Raising a lower bound with batches of operators: 8 electrons in 6 orbitals of hypofluorous acid with its O–H bond stretched to 1.30 Å

Hypofluorous acid (FHO, SMILES OF), with its O–H bond stretched from 0.97 to 1.30 Å. Bond lengths in Å: O–F 1.38. We keep 8 electrons in 6 atom-centred combinations of RHF/cc-pVDZ orbitals, and freeze the other 10. They are 1 = s(O), 2 = sp(O→F), 3 = sp(F→O), 4 = sp(O→H), 5 = s(H), 6 = p(O).

Let a_p and b_p remove an up and a down electron from orbital p, and E_pq = a_p†a_q + b_p†b_q. Then H = Σ h_pq E_pq + ½ Σ (pq|rs) (E_pq E_rs − δ_qr E_ps) is defined by these rounded integrals, with h_pq = h_qp and (pq|rs) = (qp|rs) = (rs|pq). Any others are set to zero. That can drop small repulsion integrals, apart from their mean field, which we add to h. With that and the rounding, this H is only a model of the active space. Energies are in millihartree.
h11 = −5449, h22 = −5314, h33 = −3766, h44 = −5314, h55 = −2954, h66 = −5034, h12 = −261, h13 = −191, h14 = −273, h15 = −177, h23 = −385, h24 = −105, h25 = −52, h34 = −94, h35 = −12, h45 = −151
(11|11) = 890, (11|22) = 765, (11|33) = 379, (11|44) = 734, (11|55) = 333, (11|66) = 762, (22|22) = 921, (22|33) = 503, (22|44) = 791, (22|55) = 360, (22|66) = 760, (33|33) = 1063, (33|44) = 405, (33|55) = 263, (33|66) = 402, (44|44) = 947, (44|55) = 444, (44|66) = 761, (55|55) = 732, (55|66) = 362, (66|66) = 806
(12|12) = 110, (13|13) = 5, (14|14) = 90, (15|15) = 5, (16|16) = 134, (23|23) = 14, (24|24) = 65, (25|25) = 3, (26|26) = 52, (34|34) = 2, (45|45) = 13, (46|46) = 60, (56|56) = 4
(11|12) = −27, (11|13) = 21, (11|14) = −47, (11|15) = 27, (11|23) = −10, (11|24) = −43, (11|25) = 11, (11|34) = 6, (11|35) = −2, (11|45) = −30, (22|12) = 73, (22|13) = 13, (22|14) = 10, (22|15) = 16, (22|23) = 15, (22|24) = 25, (22|25) = 10, (22|34) = 6, (22|35) = −2, (22|45) = −24, (33|12) = 74, (33|13) = −37, (33|14) = −8, (33|15) = 8, (33|23) = 8, (33|24) = 29, (33|25) = 11, (33|34) = −7, (33|35) = −14, (33|45) = −3, (44|12) = 2, (44|13) = 13, (44|14) = 82, (44|15) = 7, (44|23) = −2, (44|24) = 22, (44|25) = 6, (44|34) = 6, (44|45) = −10, (55|12) = −14, (55|13) = 4, (55|14) = 49, (55|15) = −29, (55|23) = 2, (55|24) = 7, (55|25) = −5, (55|34) = 5, (55|45) = 24, (66|12) = 22, (66|13) = 12, (66|14) = 26, (66|15) = 14, (66|24) = 5, (66|25) = 8, (66|34) = 5, (66|45) = −19
(12|13) = −10, (12|14) = −35, (12|15) = 5, (12|23) = 17, (12|24) = 25, (12|25) = 4, (12|34) = −3, (12|45) = −5, (13|14) = 2, (13|24) = −4, (14|15) = −14, (14|23) = −3, (14|24) = 11, (14|25) = −4, (14|34) = 2, (14|45) = 10, (15|24) = −4, (16|26) = 31, (16|36) = 3, (16|46) = 41, (16|56) = 5, (23|24) = 8, (24|25) = −3, (24|45) = 3, (26|46) = 13, (26|56) = 2

E₀ is the lowest energy of this finite-basis H for 8 electrons with total spin 0. ⟨H⟩ is linear in the moments γ_pq = ⟨E_pq⟩ and Γ(pq|rs) = ⟨E_pq E_rs⟩ − δ_qr γ_ps, the spin-free one- and two-electron reduced density matrices (RDMs). As H is real, we can take the state to be real, with γ_pq = γ_qp and Γ(pq|rs) = Γ(rs|pq) = Γ(qp|sr). Minimizing ⟨H⟩ over all values of the moments that meet a chosen set of necessary conditions is a semidefinite program, and gives a lower bound (the variational 2-RDM method, or bootstrap).

Our operators are the excitations E_pq, the triplet excitations M_pq = √6 b_p†a_q, the singlet pairs S_pq = b_q a_p + b_p a_q, the triplet pairs T_pq = √6 a_q a_p, the hole pairs S† and T†, and c_p = √2 a_p and c†. The square roots only clear fractions. Averaging a state over all directions of its spin leaves γ and Γ unchanged, so we always do so, for trial states too. Then γ and Γ determine the averages of our operators' products.

The N-representability conditions that we impose are:
- Sum rules, two for the number of electrons and one for the total spin: Σ γ_pp = 8, Σ_r Γ(pq|rr) = 7γ_pq and Σ_r Γ(pr|rq) = −2γ_pq.
- Box bounds: 0 ≤ γ_pp ≤ 2, 0 ≤ Γ(pp|qq) ≤ 4, and any other γ is within ±1 and Γ within ±2.
- ⟨A†A⟩ ≥ 0 for each single operator A above.
- The square O†O has ⟨O†O⟩ ≥ 0 for every real combination O of the operators in a chosen basis, so that their moment matrix ⟨A†B⟩ is positive semidefinite. It has a block for each type of operator, and the constant 1 counts as type E. Complete blocks give the P (S, T), Q (S†, T†) and G (E, M) conditions.

This H is small enough to diagonalize, so we do that first. To make a trial state, we take the main kets of the exact lowest state, and optimize and round their amplitudes. This trial state, which we don't normalize, gives an upper bound. In its kets, pq creates the singlet pair a_p†b_q† + a_q†b_p†, and pp creates a_p†b_p†.
ψ = 100|11 23 44 66⟩ + 100|11 23 45 66⟩ + 100|11 33 44 66⟩ + 83|11 33 45 66⟩ + 59|11 22 45 66⟩ + 53|11 22 44 66⟩ + 42|11 23 55 66⟩ + 30|11 22 55 66⟩ + 30|11 33 55 66⟩ − 13|11 35 44 66⟩ − 8|11 25 44 66⟩ − 7|15 23 44 66⟩ − 7|22 33 44 66⟩ − 7|22 33 45 66⟩ − 6|13 22 44 66⟩ − 6|13 22 45 66⟩ − 5|11 22 33 44⟩ + 5|11 24 35 66⟩ + 5|11 34 55 66⟩ − 5|15 33 44 66⟩ − 5|23 44 55 66⟩ − 4|11 22 33 45⟩ − 4|11 22 33 66⟩ + 4|11 24 55 66⟩ − 4|15 22 44 66⟩ − 3|11 24 33 66⟩ − 3|13 22 55 66⟩ − 3|14 23 55 66⟩ − 3|14 33 55 66⟩ + 3|22 35 44 66⟩ − 3|22 44 55 66⟩ − 3|33 44 55 66⟩ − 2|11 23 44 55⟩ − 2|11 25 33 66⟩ − 2|12 33 44 66⟩ − 2|12 33 45 66⟩ − 2|14 22 55 66⟩ − 2|22 33 55 66⟩ − |22 34 55 66⟩ − |25 33 44 66⟩
Its energy is U ≈ −23401.605, and its correlation energy, counted from the determinant of its most occupied natural orbitals, is 85. The orbitals hold 1.99, 0.86, 1.14, 1.29, 0.72 and 2.00 electrons. By the gap we mean U minus the lower bound, and by a gain or loss a rise or fall of the lower bound. We also solve with complete blocks beforehand, and use that bound and E₀ to judge our progress and decide when to stop.

We start from 61 operators, and add 12 by a quick search that, after each solve, takes the candidate with the highest estimated gain per operator. That gives this basis:
Complete blocks: c, c†
Block E: 1, E11, E12, E14, E15, E16, E22, E23, E32, E33, E42, E44, E45, E54, E55, E61, E62, E64, E66
Block M: M11, M16, M22, M23, M32, M33, M44, M45, M54, M55, M61, M66
Block S: S11, S16, S22, S23, S33, S44, S45, S55, S66
Block S†: all but S12†, S26†, S34†, S36†, S46† and S56†
Block T: T16, T23, T45
Block T†: T16†, T23†, T45†
The bound is then −23661.8.

For a large molecule, one solve for each operator is too slow, so here we add batches of up to 8. A candidate is an operator or small group that would give its block a negative eigenvalue at the minimizer, and its square is that of the lowest eigenvector. In each round we shortlist up to 80 candidates, by cheap estimates that use ψ. Choices are made before rounding, and ties or very near ties are broken arbitrarily. Gains, losses and computed bounds follow from the rounded gaps, so a very small gain or loss shows as zero. Moments, matrix entries, weights and other diagnostics are each rounded from unrounded values, so they can disagree in the last digits, or show as zero when small. Numbers are computed in floating point unless they are called proved. Proved bounds are rounded outwards, and the windows between them come from the printed numbers, as do percentages. By the minimizer we mean the optimal moments, taken near their analytic centre if they aren't unique.

If a square averages to −v at the minimizer, forcing it up to zero should raise the bound by about kv²/2, where k is its stiffness. A new operator often gains more than that, since it allows other squares too. One extra solve gives the stiffness of every square: 1/k = gᵀ(∇²Φ)⁻¹g, where g is the gradient of that average with respect to the independent moments, and Φ = −μ Σ log det is the interior-point solver's barrier, summed over the blocks and scalar inequalities, at the central path's point with μ = gap/200.

Candidates can overlap, if they push the minimizer the same way. With C_ij = g_iᵀ(∇²Φ)⁻¹g_j, the overlap of two is C_ij/√(C_ii C_jj), and a batch's joint estimate is the maximum of w·v − wᵀCw/2 over weights w ≥ 0. We fill batches in several ways: by violation per operator, by estimate per operator, by whatever adds most to the joint estimate per operator, and by estimate within each of the two most promising blocks, if that gives a full batch that is new. To offset the factors √6, we divide the violations in blocks M, T and T† by 3 before comparing them. We then solve again for each batch and keep the best. The gains of single candidates and pairs are shown only for comparison, and the pairs are mostly those with the lowest and highest overlaps.

Round 1. The gap is 260.2.
The candidates in any of the batches:
add | lowest eigenvector of the enlarged matrix | eigenvalue −v | eigenvector's square in ψ | k | kv²/2 | gain
E13 | 0.7 E13 + 0.3 E14 + 0.3 E15 − 0.3 E42 + … | −4.9 | 0.09 | 3.3 | 40 | 52.8
E21 | 0.7 E12 − 0.5 E11 + 0.3 E21 − 0.3 E14 + … | −0.080 | 0.11 | 740 | 2.4 | 7.2
E25 | 0.7 E25 − 0.5 E66 + 0.4 E33 + 0.3 E23 + … | −3.5 | 0.24 | 10 | 61 | 41.2
E31 | 0.7 E31 + 0.3 E14 − 0.3 E42 − 0.3 E66 + … | −4.2 | 0.49 | 3.3 | 29 | 42.3
E34 | 0.7 E34 + 0.3 E44 − 0.3 E14 + 0.3 E12 + … | −4.7 | 0.37 | 3.9 | 43 | 75.5
E35 | 0.7 E35 + 0.3 E66 + 0.3 E44 − 0.3 E22 + … | −4.3 | 0.16 | 4.1 | 38 | 43.5
E43 | 0.7 E43 + 0.4 E44 − 0.3 E33 − 0.3 E45 + … | −4.1 | 0.25 | 4.6 | 39 | 70.0
E52 | 0.7 E52 − 0.4 E66 − 0.3 E14 + 0.3 E33 + … | −4.1 | 0.37 | 10 | 84 | 53.1
E53 | 0.7 E53 + 0.4 E66 + 0.3 E44 − 0.3 E11 + … | −3.7 | 0.42 | 3.7 | 25 | 30.6
M14 | 0.7 M14 + 0.7 M32 − 0.1 M33 + 0.1 M22 + … | −4.1 | 0.04 | 12 | 101 | 25.4
M25 | 0.6 M25 + 0.5 M23 − 0.3 M11 + 0.2 M33 + … | −2.5 | 0.51 | 5.3 | 17 | 27.1
M34 | 0.7 M34 + 0.5 M33 − 0.5 M44 − 0.2 M54 + … | −7.8 | 1.2 | 1.9 | 58 | 59.2
M41 | 0.7 M23 + 0.6 M41 − 0.1 M22 + 0.1 M32 + … | −2.8 | 1.1 | 12 | 47 | 15.5
M42 | 0.6 M42 − 0.4 M55 + 0.4 M33 + 0.3 M45 + … | −2.1 | 0.30 | 10 | 22 | 18.7
M43 | 0.7 M43 + 0.5 M33 − 0.4 M44 − 0.2 M11 + … | −7.7 | 1.0 | 2.6 | 77 | 67.5
M52 | 0.6 M52 + 0.4 M32 + 0.3 M55 − 0.3 M11 + … | −2.4 | 0.64 | 7.7 | 22 | 33.4
M53 | 0.6 M53 + 0.4 M66 − 0.4 M23 − 0.4 M11 + … | −3.3 | 1.1 | 2.7 | 15 | 30.5
S25 | 0.6 S25 + 0.5 S45 − 0.3 S55 − 0.3 S44 + … | −0.93 | 0.14 | 54 | 23 | 12.4
S34 | 0.7 S34 + 0.4 S44 − 0.4 S33 + 0.3 S11 + … | −5.7 | 1.2 | 4.7 | 76 | 48.7
S35 | 0.6 S35 + 0.5 S55 − 0.4 S45 + 0.4 S23 + … | −1.0 | 0.16 | 26 | 13 | 10.7
S34† | 0.7 S34† + 0.4 S44† + 0.4 S11† − 0.4 S33† + … | −6.7 | 0.16 | 4.9 | 110 | 72.6
Some pairs of them:
one | other | overlap | gain from both
E21 | S25 | −0.18 | 21.5
E25 | M53 | 0.23 | 52.0
E35 | E53 | 0.97 | 62.2
S34 | S34† | 0.96 | 76.6
The batches:
filled by | candidates | sum of estimates | joint estimate | gain
most violated | S34†; S34; E13; E34; E35; E31; E52; E43 | 459 | 246 | 217.2
highest estimates | S34†; M14; E52; M43; S34; E25; M34; M41 | 614 | 290 | 169.9
best joint estimate | S34†; M14; E52; E13; S25; E34; E21; S35 | 416.4 | 349 | 208.5
block M only | M14; M43; M34; M41; M52; M42; M25; M53 | 359 | 209 | 159.6
block E only | E52; E25; E34; E13; E35; E43; E31; E53 | 359 | 150 | 223.0
We keep E13, E25, E31, E34, E35, E43, E52 and E53.

The dual solution is a certificate: it writes ⟨H⟩ as the bound plus nonnegative terms, such as weighted squares. A term's slack is its value in ψ, so the slacks add up to the gap and show where the bound, or ψ, falls short. In a tight certificate, an operator's square can therefore have a large weight only if the operator nearly annihilates ψ. A certificate's split into squares isn't unique, so squares that we quote in different places can come from different splits.

Round 2. The gap is 37.2.
The off-diagonal moments that lower the minimizer's energy most, relative to ψ, are γ15 = 0.06 (−0.02 in ψ; coefficient −354 in ⟨H⟩, counting every term with this moment), γ13 = 0.04 (−0.01 in ψ; coefficient −382 in ⟨H⟩), Γ(11|24) = 0.25 (0.06 in ψ; coefficient −86 in ⟨H⟩) and γ24 = 0.10 (0.03 in ψ; coefficient −210 in ⟨H⟩).
The candidates in any of the batches:
add | eigenvector | −v | in ψ | k | kv²/2 | gain
E21 | 0.4 E21 + 0.4 E31 − 0.4 E14 + 0.3 E32 + … | −0.083 | 0.031 | 480 | 1.7 | 3.2
E24 | 0.6 E24 − 0.4 E22 − 0.3 E25 + 0.3 E34 + … | −0.15 | 0.024 | 280 | 3.2 | 4.6
E26 | 0.7 E62 + 0.6 E61 + 0.4 E16 + 0.07 E26 + … | −0.0057 | 0.0055 | 16000 | 0.3 | 0.5
E41 | 0.5 E15 + 0.3 E35 − 0.3 E22 − 0.3 E41 + … | −0.053 | 0.053 | 1100 | 1.5 | 3.3
E51 | 0.5 E15 − 0.5 E55 − 0.4 E14 + 0.2 E51 + … | −0.043 | 0.041 | 2600 | 2.4 | 5.1
E56 | 0.8 E16 + 0.5 E62 − 0.3 E64 + 0.2 E56 + … | −0.028 | 0.056 | 680 | 0.3 | 0.7
E63 | 0.7 E61 + 0.7 E63 + 0.2 E62 − 0.09 E64 + … | −0.18 | 0.001 | 73 | 1.2 | 2.5
E65 | 0.7 E65 + 0.6 E61 + 0.4 E62 + 0.04 E16 + … | −0.24 | 0.001 | 110 | 3.2 | 5.4
M15 | 0.7 M15 − 0.6 M66 + 0.3 M55 + 0.2 M44 + … | −0.48 | 0.006 | 19 | 2.2 | 4.3
S13 | 0.7 S55 − 0.4 S45 + 0.4 S23 + 0.1 S13 + … | −0.015 | 0.021 | 920 | 0.1 | 0.0
S14 | 0.7 S23 − 0.6 S33 − 0.3 S22 − 0.08 S14 + … | −0.0072 | 0.028 | 2100 | 0.1 | 0.0
S12† | 0.7 S12† − 0.4 S11† + 0.3 S66† − 0.2 S14† + … | −0.19 | 0.029 | 240 | 4.3 | 8.5
S26† | 0.8 S16† + 0.6 S26† | −0.021 | <0.0001 | 510 | 0.1 | 0.3
S34† | 0.6 S34† − 0.4 S11† − 0.3 S22† − 0.3 S14† + … | −0.22 | 0.033 | 1.1 | <0.1 | 1.8
S36† | 0.8 S16† + 0.7 S36† | −0.23 | <0.001 | 58 | 1.5 | 2.0
S56† | 0.7 S16† + 0.7 S56† | −0.24 | <0.001 | 79 | 2.3 | 3.8
T12† | 0.7 T12† − 0.7 T23† − 0.2 T45† | −0.11 | 0.018 | 190 | 1.1 | 1.7
T14† | 0.8 T45† − 0.6 T14† + 0.2 T23† | −0.12 | 0.005 | 200 | 1.4 | 2.3
T25† | T23† − 0.2 T25† + 0.08 T45† | −0.057 | 0.019 | 1600 | 2.6 | 3.5
T34† | T23† − 0.3 T34† + 0.03 T45† | −0.10 | 0.027 | 590 | 3.0 | 5.6
T35† | T23† + 0.2 T35† + 0.1 T45† | −0.049 | 0.015 | 1800 | 2.2 | 3.1
T36† | 0.7 T16† − 0.7 T36† | −0.18 | <0.001 | 68 | 1.1 | 1.4
T46† | 0.7 T16† − 0.7 T46† | −0.051 | 0.0004 | 480 | 0.6 | 1.5
T56† | 0.8 T16† − 0.6 T56† | −0.17 | 0.001 | 110 | 1.6 | 2.7
Some pairs of them:
one | other | overlap | gain from both
E63 | S36† | 0.92 | 2.7
M15 | S56† | 0.96 | 5.1
S26† | T36† | −0.23 | 2.0
T12† | T34† | −0.08 | 8.5
The batches:
filled by | candidates | sum of estimates | joint estimate | gain
most violated | E65; S56†; S36†; S34†; S12†; E63; M15; E24 | 17.9 | 7.4 | 18.7
highest estimates | S12†; E65; E24; T34†; T25†; E51; S56†; M15 | 23.2 | 10 | 21.8
best joint estimate | S12†; T34†; E65; T35†; S36†; S13; S26†; S14 | 14.5 | 11 | 20.7
block T† only | T34†; T25†; T35†; T56†; T14†; T12†; T36†; T46† | 13.6 | 8.1 | 13.7
block E only | E65; E24; E51; E21; E41; E63; E56; E26 | 13.8 | 6.6 | 19.9
We keep E24, E51, E65, M15, S12†, S56†, T25† and T34†.

Round 3. The gap is 15.39.
Off the diagonal, the energy is lowered most by γ13 = 0.017 (−0.010 in ψ; coefficient −382 in ⟨H⟩), γ14 = 0.042 (0.034 in ψ; coefficient −546 in ⟨H⟩), Γ(12|12) = −0.075 (−0.041 in ψ; coefficient 110 in ⟨H⟩) and Γ(24|42) = −0.61 (−0.56 in ψ; coefficient 65 in ⟨H⟩).
The candidates in any of the batches:
add | eigenvector | −v | in ψ | k | kv²/2 | gain
E41 | 0.5 E41 − 0.4 E53 − 0.4 E43 + 0.3 E51 + … | −0.027 | 0.020 | 560 | 0.20 | 0.58
E63 | 0.7 E63 + 0.7 E61 + 0.1 E62 − 0.05 E65 + … | −0.093 | 0.0013 | 220 | 1.0 | 2.47
M12 | 0.6 M12 + 0.5 M32 − 0.4 M66 + 0.4 M22 + … | −0.041 | 0.012 | 740 | 0.62 | 1.77
M13 | 0.7 M13 − 0.6 M66 + 0.2 M44 + 0.2 M55 + … | −0.23 | 0.008 | 44 | 1.2 | 2.50
M14 | 0.6 M66 − 0.6 M14 − 0.3 M32 − 0.3 M22 + … | −0.033 | 0.0076 | 520 | 0.28 | 0.82
M21 | 0.5 M32 + 0.4 M11 − 0.3 M66 + 0.05 M21 + … | −0.0054 | 0.0042 | 3100 | 0.05 | 0.14
M31 | 0.8 M66 − 0.4 M44 + 0.3 M32 − 0.1 M31 + … | −0.030 | 0.025 | 150 | 0.07 | 0.35
M41 | 0.6 M45 − 0.4 M54 + 0.3 M55 − 0.1 M41 + … | −0.016 | 0.010 | 2100 | 0.27 | 0.54
M42 | 0.6 M32 + 0.4 M66 + 0.4 M54 + 0.1 M42 + … | −0.014 | 0.011 | 68 | 0.01 | 0.09
M51 | 0.5 M54 − 0.5 M45 + 0.4 M44 − 0.07 M51 + … | −0.015 | 0.012 | 950 | 0.11 | 0.40
M63 | 0.7 M63 − 0.7 M61 − 0.06 M16 | −0.093 | 0.0030 | 120 | 0.52 | 0.59
S14 | 0.7 S55 − 0.6 S45 + 0.3 S44 − 0.1 S14 + … | −0.012 | 0.0047 | 4000 | 0.29 | 0.41
S24 | 0.5 S55 − 0.5 S45 − 0.5 S23 − 0.08 S24 + … | −0.0028 | 0.016 | 6600 | 0.03 | 0.08
S26† | 0.7 S26† + 0.6 S16† + 0.3 S56† | −0.024 | 0.0001 | 930 | 0.27 | 0.71
S34† | 0.6 S34† + 0.5 S66† − 0.3 S11† + 0.3 S24† + … | −0.065 | 0.017 | 0.028 | <0.01 | 0.59
S36† | 0.7 S16† + 0.7 S36† − 0.04 S56† | −0.11 | <0.001 | 190 | 1.1 | 2.34
S46† | 0.7 S16† + 0.7 S46† + 0.03 S56† | −0.024 | 0.0001 | 1500 | 0.43 | 1.26
T13† | 0.8 T23† + 0.6 T13† − 0.1 T34† + … | −0.029 | 0.0026 | 1500 | 0.63 | 1.10
T14† | 0.7 T14† + 0.6 T34† − 0.3 T25† − 0.1 T23† + … | −0.059 | 0.032 | 380 | 0.66 | 1.04
T36† | 0.7 T16† − 0.7 T36† | −0.084 | 0.0001 | 210 | 0.74 | 1.40
Some pairs of them:
one | other | overlap | gain from both
E63 | M13 | 0.95 | 3.20
M12 | M42 | −0.38 | 2.93
M13 | S36† | 0.94 | 2.78
M51 | S34† | 0.00 | 0.95
The batches:
filled by | candidates | sum of estimates | joint estimate | gain
most violated | S36†; E63; M13; S34†; M63; T36†; E41; S26† | 5.03 | 1.5 | 5.98
highest estimates | S36†; M13; E63; T36†; T14†; M12; T13†; M63 | 6.47 | 1.8 | 4.99
best joint estimate | S36†; S46†; S14; T13†; M21; S24; M42; T36† | 3.28 | 3.3 | 6.92
block M only | M13; M12; M63; M14; M41; M51; M31; M21 | 3.12 | 1.9 | 8.20
We keep M12, M13, M14, M21, M31, M41, M51 and M63. The operator M51 + 1.4 M41 puts an electron into the bonding combination of s(H) and sp(O→H), φ5 + 1.4φ4 (where φ_p is orbital p), which already holds 1.94 electrons. So its square averages to only 0.55 in ψ, against 3.8 for M51 alone. The new certificate has M51 in the square of M11 + 0.35 M22 + 0.33 M33 + 0.2 M41 + 0.12 M51 + …, with weight 214, and its cross terms with M51 supply −20 of the coefficient −60 of Γ(11|45) in ⟨H⟩.

Round 4. The gap is 7.19.
Slack in each block or other part of the certificate, leaving out any that rounds to zero: E 3.8, M 1.2, S 0.4, S† 1.4, T† 0.4.
Terms with most slack, taking at most one from each block: the square of E33 − 0.6 E55 − 0.34 E44 − 0.37 + … with weight 150 has 1.4; the square of S11† + 0.95 S66† + 0.59 S14† + 0.39 S44† + … with weight 79 has 0.7.
The candidates in any of the batches:
add | eigenvector | −v | in ψ | k | kv²/2 | gain
E21 | 0.4 E44 − 0.4 E45 − 0.3 E22 + 0.3 E21 + … | −0.011 | 0.0065 | 2800 | 0.17 | 0.36
E41 | 0.5 E22 − 0.4 E44 + 0.3 E32 + 0.3 E41 + … | −0.0049 | 0.0040 | 7000 | 0.08 | 0.29
E63 | 0.7 E63 + 0.7 E64 − 0.2 E65 + 0.1 E62 + … | −0.017 | 0.0009 | 300 | 0.04 | 0.09
S12 | 0.7 S23 − 0.5 S22 − 0.4 S33 + 0.1 S12 + … | −0.0081 | 0.0051 | 7800 | 0.26 | 0.22
S13 | 0.7 S23 − 0.5 S22 − 0.5 S33 + 0.08 S13 + … | −0.0067 | 0.0053 | 12000 | 0.27 | 0.20
S14 | 0.7 S55 − 0.6 S45 + 0.3 S44 − 0.08 S14 + … | −0.0072 | 0.0039 | 9000 | 0.23 | 0.17
S15 | 0.8 S55 − 0.5 S45 + 0.2 S44 − 0.1 S15 + … | −0.0073 | 0.0033 | 11000 | 0.29 | 0.19
S24 | 0.7 S23 − 0.5 S22 − 0.4 S33 + 0.06 S24 + … | −0.0014 | 0.011 | 8700 | 0.01 | 0.03
S25 | 0.7 S23 − 0.5 S22 − 0.4 S33 + 0.06 S25 + … | −0.0013 | 0.012 | 9300 | 0.01 | 0.02
S34 | 0.6 S23 − 0.5 S22 − 0.4 S33 + 0.08 S34 + … | −0.0046 | 0.013 | 100 | <0.01 | 0.01
S34, S35 | 0.6 S55 − 0.5 S45 + 0.4 S35 + 0.3 S44 + … | −0.015 | 0.013 | 14 | <0.01 | 0.07
S35 | 0.6 S23 + 0.5 S55 − 0.4 S33 + 0.09 S35 + … | −0.0027 | 0.010 | 7200 | 0.03 | 0.03
S34† | 0.5 S34† + 0.4 S24† + 0.4 S14† + 0.3 S35† + … | −0.022 | 0.0045 | 0.047 | <0.01 | 0.62
S36†, S46† | 0.7 S46† + 0.7 S36† + 0.2 S56† + 0.03 S16† | −0.023 | 0.0001 | 230 | 0.06 | 0.16
T12† | 0.7 T12† − 0.7 T45† + 0.3 T23† + 0.1 T34† + … | −0.011 | 0.0032 | 970 | 0.06 | 0.10
T12†, T14†, T24† | 0.7 T14† + 0.4 T45† − 0.4 T12† + 0.3 T34† + … | −0.017 | 0.0051 | 2100 | 0.30 | 0.52
T13† | 0.8 T23† + 0.5 T13† − 0.2 T34† + 0.03 T25† + … | −0.0093 | 0.0019 | 5500 | 0.24 | 0.41
T14† | 0.8 T14† + 0.4 T45† + 0.3 T34† − 0.3 T23† + … | −0.011 | 0.0088 | 1600 | 0.10 | 0.14
T15† | 0.7 T23† + 0.6 T45† + 0.4 T15† − 0.04 T25† + … | −0.0048 | 0.0046 | 2700 | 0.03 | 0.10
T26† | 0.7 T16† − 0.7 T26† | −0.0070 | 0.00011 | 3100 | 0.08 | 0.14
T35† | T45† + 0.1 T35† + 0.1 T23† + 0.06 T34† + … | −0.0032 | 0.0041 | 3600 | 0.02 | 0.07
T46† | 0.7 T16† − 0.7 T46† | −0.0059 | 0.00045 | 1700 | 0.03 | 0.07
Some pairs of them:
one | other | overlap | gain from both
S12 | S13 | 0.90 | 0.23
S14 | S15 | 0.85 | 0.20
S34 | S34† | −0.99 | 0.72
S34 | T12† | 0.00 | 0.10
The batches:
filled by | candidates | sum of estimates | joint estimate | gain
most violated | S34†; E63; S36†, S46†; E21; S12; S34, S35 | 0.53 | 0.54 | 1.42
highest estimates | S15; S13; S12; T13†; S14; E21; T14†; E41 | 1.64 | 1.0 | 1.32
best joint estimate | S15; S12; T13†; E21; T26†; E63; T12†; T14† | 1.24 | 1.1 | 1.54
block T† only | T13†; T12†, T14†, T24†; T26†; T15†; T46†; T35† | 0.70 | 0.62 | 1.12
block S only | S15; S13; S12; S14; S35; S24; S25; S34 | 1.10 | 0.54 | 0.59
We keep E21, E63, S12, S15, T12†, T13†, T14† and T26†. The operator E21 + 1.2 E31 puts an electron into the bonding combination of sp(O→F) and sp(F→O), φ2 + 1.2φ3, which already holds 1.94 electrons. So its square averages to only 0.15 in ψ, against 1.1 for E21 alone.

Round 5. The gap is 5.65.
Off the diagonal, the energy is lowered most by Γ(24|42) = −0.60 (−0.56 in ψ; coefficient 65 in ⟨H⟩), γ15 = −0.0190 (−0.0222 in ψ; coefficient −354 in ⟨H⟩) and γ34 = 0.062 (0.056 in ψ; coefficient −188 in ⟨H⟩).
The candidates in any of the batches:
add | eigenvector | −v | in ψ | k | kv²/2 | gain
E41 | 0.4 E44 + 0.3 E55 − 0.3 E22 − 0.2 E41 + … | −0.0021 | 0.0057 | 25000 | 0.06 | 0.18
M24 | 0.5 M22 − 0.5 M23 − 0.4 M44 + 0.04 M24 + … | −0.0040 | 0.0066 | 4600 | 0.04 | 0.11
M25 | 0.5 M22 − 0.4 M23 + 0.3 M14 + 0.07 M25 + … | −0.0047 | 0.0071 | 4600 | 0.05 | 0.12
M34 | 0.5 M22 − 0.5 M44 − 0.4 M23 − 0.05 M34 + … | −0.0040 | 0.0067 | 5900 | 0.05 | 0.10
M35 | 0.5 M22 − 0.5 M23 − 0.3 M44 − 0.06 M35 + … | −0.0034 | 0.0065 | 5000 | 0.03 | 0.09
M42 | 0.6 M32 + 0.5 M54 + 0.3 M44 + 0.1 M42 + … | −0.0047 | 0.0079 | 1100 | 0.01 | 0.06
M52 | 0.5 M54 + 0.5 M23 + 0.4 M32 − 0.1 M52 + … | −0.0082 | 0.0079 | 530 | 0.02 | 0.04
M53 | 0.5 M54 + 0.4 M23 + 0.4 M32 − 0.08 M53 + … | −0.0075 | 0.0079 | 700 | 0.02 | 0.05
M64 | 0.7 M63 − 0.6 M64 − 0.2 M61 − 0.1 M16 | −0.017 | 0.0029 | 250 | 0.04 | 0.05
S24 | 0.7 S23 − 0.6 S22 − 0.4 S33 + 0.09 S24 + … | −0.0029 | 0.0037 | 8500 | 0.04 | 0.08
S25 | 0.7 S23 − 0.6 S22 − 0.4 S33 + 0.1 S25 + … | −0.0035 | 0.0041 | 7700 | 0.05 | 0.10
S34, S35 | 0.6 S55 − 0.6 S45 + 0.3 S44 + 0.3 S35 + … | −0.0076 | 0.0056 | 19 | <0.01 | 0.07
S35 | 0.7 S23 − 0.5 S22 − 0.4 S33 + 0.09 S35 + … | −0.0022 | 0.0034 | 10000 | 0.02 | 0.06
S26† | 0.7 S26† + 0.7 S56† + 0.06 S16† | −0.011 | 0.0004 | 440 | 0.03 | 0.06
S34† | 0.5 S66† + 0.5 S34† + 0.4 S14† + 0.4 S24† + … | −0.013 | 0.0034 | 0.020 | <0.01 | 0.24
T24† | 0.6 T14† − 0.6 T12† − 0.4 T23† + 0.3 T24† + … | −0.0056 | 0.0023 | 5700 | 0.09 | 0.15
T36† | 0.8 T26† − 0.6 T36† + 0.1 T16† | −0.0083 | 0.00024 | 570 | 0.02 | 0.05
T36†, T46† | 0.6 T36† + 0.6 T46† − 0.4 T26† − 0.3 T16† | −0.017 | 0.0005 | 850 | 0.12 | 0.18
Some pairs of them:
one | other | overlap | gain from both
M24 | S35 | 0.14 | 0.15
M42 | M53 | 0.89 | 0.14
M52 | M53 | 0.93 | 0.09
S34, S35 | S34† | −0.99 | 0.42
The batches:
filled by | candidates | sum of estimates | joint estimate | gain
most violated | S34†; S26†; M64; S34, S35; S25; S24; T36† | 0.18 | 0.11 | 0.60
highest estimates | T24†; T36†, T46†; E41; M25; M34; S25; M64 | 0.46 | 0.28 | 0.67
best joint estimate | T24†; S25; M24; E41; T36†, T46†; S35; S26† | 0.41 | 0.31 | 0.76
block M only | M25; M34; M64; M24; M35; M53; M52; M42 | 0.26 | 0.08 | 0.64
We keep E41, M24, S25, S35, S26†, T24†, T36† and T46†. The operator E41 + 0.7 E51 puts an electron into the bonding combination of sp(O→H) and s(H), φ4 + 0.7φ5, which already holds 1.93 electrons. So its square averages to only 0.10 in ψ, against 0.71 for E41 alone.

Round 6. The gap is 4.89.
The candidates in any of the batches:
add | eigenvector | −v | in ψ | k | kv²/2 | gain
M25 | 0.6 M66 − 0.4 M22 − 0.4 M32 + 0.07 M25 + … | −0.00061 | 0.0032 | 13000 | <0.01 | 0.02
M34 | 0.7 M66 − 0.4 M14 − 0.4 M22 − 0.1 M34 + … | −0.0016 | 0.0023 | 6200 | 0.01 | 0.04
M35 | 0.7 M66 − 0.5 M15 − 0.3 M33 − 0.1 M35 + … | −0.0030 | 0.0034 | 2100 | 0.01 | 0.04
M42 | 0.5 M66 − 0.4 M54 − 0.4 M12 − 0.1 M42 + … | −0.0035 | 0.0031 | 3400 | 0.02 | 0.06
M43 | 0.6 M66 − 0.4 M45 − 0.3 M23 − 0.07 M43 + … | −0.0016 | 0.0033 | 2100 | <0.01 | 0.02
M52 | 0.5 M66 − 0.5 M54 − 0.4 M44 + 0.07 M52 + … | −0.0024 | 0.0049 | 2100 | 0.01 | 0.02
M53 | 0.5 M54 + 0.5 M32 + 0.4 M44 − 0.05 M53 + … | −0.0018 | 0.0050 | 3400 | 0.01 | 0.02
M65 | 0.7 M63 − 0.7 M65 − 0.2 M61 − 0.09 M16 | −0.0052 | 0.0023 | 460 | 0.01 | 0.01
S24, S34 | 0.7 S55 − 0.4 S45 + 0.3 S35 + 0.2 S24 + … | −0.0022 | 0.0029 | 28 | <0.01 | 0.01
S34† | 0.5 S66† + 0.5 S34† + 0.4 S24† + 0.4 S35† + … | −0.012 | 0.0033 | 0.012 | <0.01 | 0.20
S36† | 0.7 S36† + 0.6 S56† + 0.2 S16† − 0.1 S26† | −0.0046 | 0.00036 | 1200 | 0.01 | 0.03
S46† | 0.7 S46† + 0.7 S26† + 0.1 S16† + … | −0.0042 | 0.00020 | 3300 | 0.03 | 0.04
T15† | 0.7 T23† − 0.4 T14† + 0.4 T12† + 0.3 T15† + … | −0.0013 | 0.0019 | 8600 | 0.01 | 0.03
T35† | 0.7 T14† − 0.4 T12† + 0.4 T24† + 0.2 T35† + … | −0.0026 | 0.0020 | 6600 | 0.02 | 0.06
T56† | 0.7 T56† − 0.5 T16† + 0.4 T26† − 0.3 T46† + … | −0.0062 | 0.0017 | 1300 | 0.02 | 0.03
Some pairs of them:
one | other | overlap | gain from both
M25 | T56† | −0.04 | 0.05
M52 | M53 | 0.90 | 0.04
M65 | S36† | 0.86 | 0.03
S24, S34 | S34† | −0.99 | 0.24
The batches:
filled by | candidates | sum of estimates | joint estimate | gain
most violated | S34†; S36†; S46†; T56†; M65; M42; S24, S34 | 0.09 | 0.08 | 0.54
highest estimates | S46†; T56†; T35†; M42; S36†; M35; M34; T15† | 0.13 | 0.10 | 0.29
best joint estimate | S46†; T56†; T35†; M42; T15†; S36†; M34; M53 | 0.13 | 0.10 | 0.29
block M only | M42; M35; M34; M65; M52; M53; M43; M25 | 0.07 | 0.04 | 0.47
We keep M42, M65, S24, S34, S34†, S36†, S46† and T56†.

With 48 operators added, the bound is −23405.96 and the gap is 4.35. We stop here, because little is left to gain in this way.

Gains from completing one block: E → 0.01; M → 0.18; S → 0.00; T → 0.00; T† → 0.04.
Completing every block, which gives all of P, Q and G, would leave a gap of 4.09. Adding the T1 and T2 conditions as well, ⟨O†O + OO†⟩ ≥ 0 for every cubic O, would leave 0.723.

Call an orbital full if it holds over 1.5 electrons in ψ, empty if under 0.5, and otherwise half-full. This is what the bound loses when a whole class of operators is taken out of the basis, leaving aside the constant and any linear operators:
block | takes electrons from | puts them into | operators | loss
E | full | full | 4 | 0.07
E | half-full | full | 8 | 2.76
E | full | half-full | 4 | 3.09
E | half-full | half-full | 16 | 150.2
M | full | full | 4 | 0.24
M | half-full | full | 6 | 0.45
M | full | half-full | 4 | 0.93
M | half-full | half-full | 10 | 4.03
S | full, full | – | 3 | 0.44
S | full, half-full | – | 2 | 0.33
S | half-full, half-full | – | 10 | 0.87
S† | – | full, full | 3 | 94.2
S† | – | full, half-full | 8 | 3.55
S† | – | half-full, half-full | 10 | 96.7
T | full, full | – | 1 | 0.00
T | half-full, half-full | – | 2 | 0.00
T† | – | full, half-full | 7 | 0.54
T† | – | full, full | 1 | 0.12
T† | – | half-full, half-full | 5 | 1.21

The sum-of-squares certificate for the conditions that we chose, rounded to rational numbers and verified in exact arithmetic, proves E₀ ≥ −23405.96. These are some of its main squares:
weight | operator | slack
399 | E33 − 0.46 E32 + 0.38 E23 − 1.11 + … | 0.65
294 | E55 + 0.53 E45 + 0.22 E14 − 1.1 + … | 0.57
225 | M11 + 0.49 M22 + 0.44 M55 + 0.43 M44 + … | 0.13
44 | M44 + 0.55 M33 + 0.47 M22 + 0.46 M55 + … | 0.14
24 | S23 − 0.81 S22 − 0.59 S33 + 0.2 S45 + … | 0.10
18 | M32 + 0.77 M22 − 0.59 M23 − 0.34 M33 + … | 0.10
The operator E33 − 1.2 E32 takes an electron from the antibonding combination of sp(F→O) and sp(O→F), φ3 − 1.2φ2, which holds only 0.06 electrons. So its square averages to only 0.21 in ψ, against 1.7 for E33 alone.

With the trial state, we have proved −23405.96 ≤ E₀ ≤ −23401.60, a window of 4.36, or 5.1% of ψ's correlation energy. Our earlier diagonalization gave E₀ ≈ −23402.26, so the lower bound is off by 3.70 and the upper by 0.66.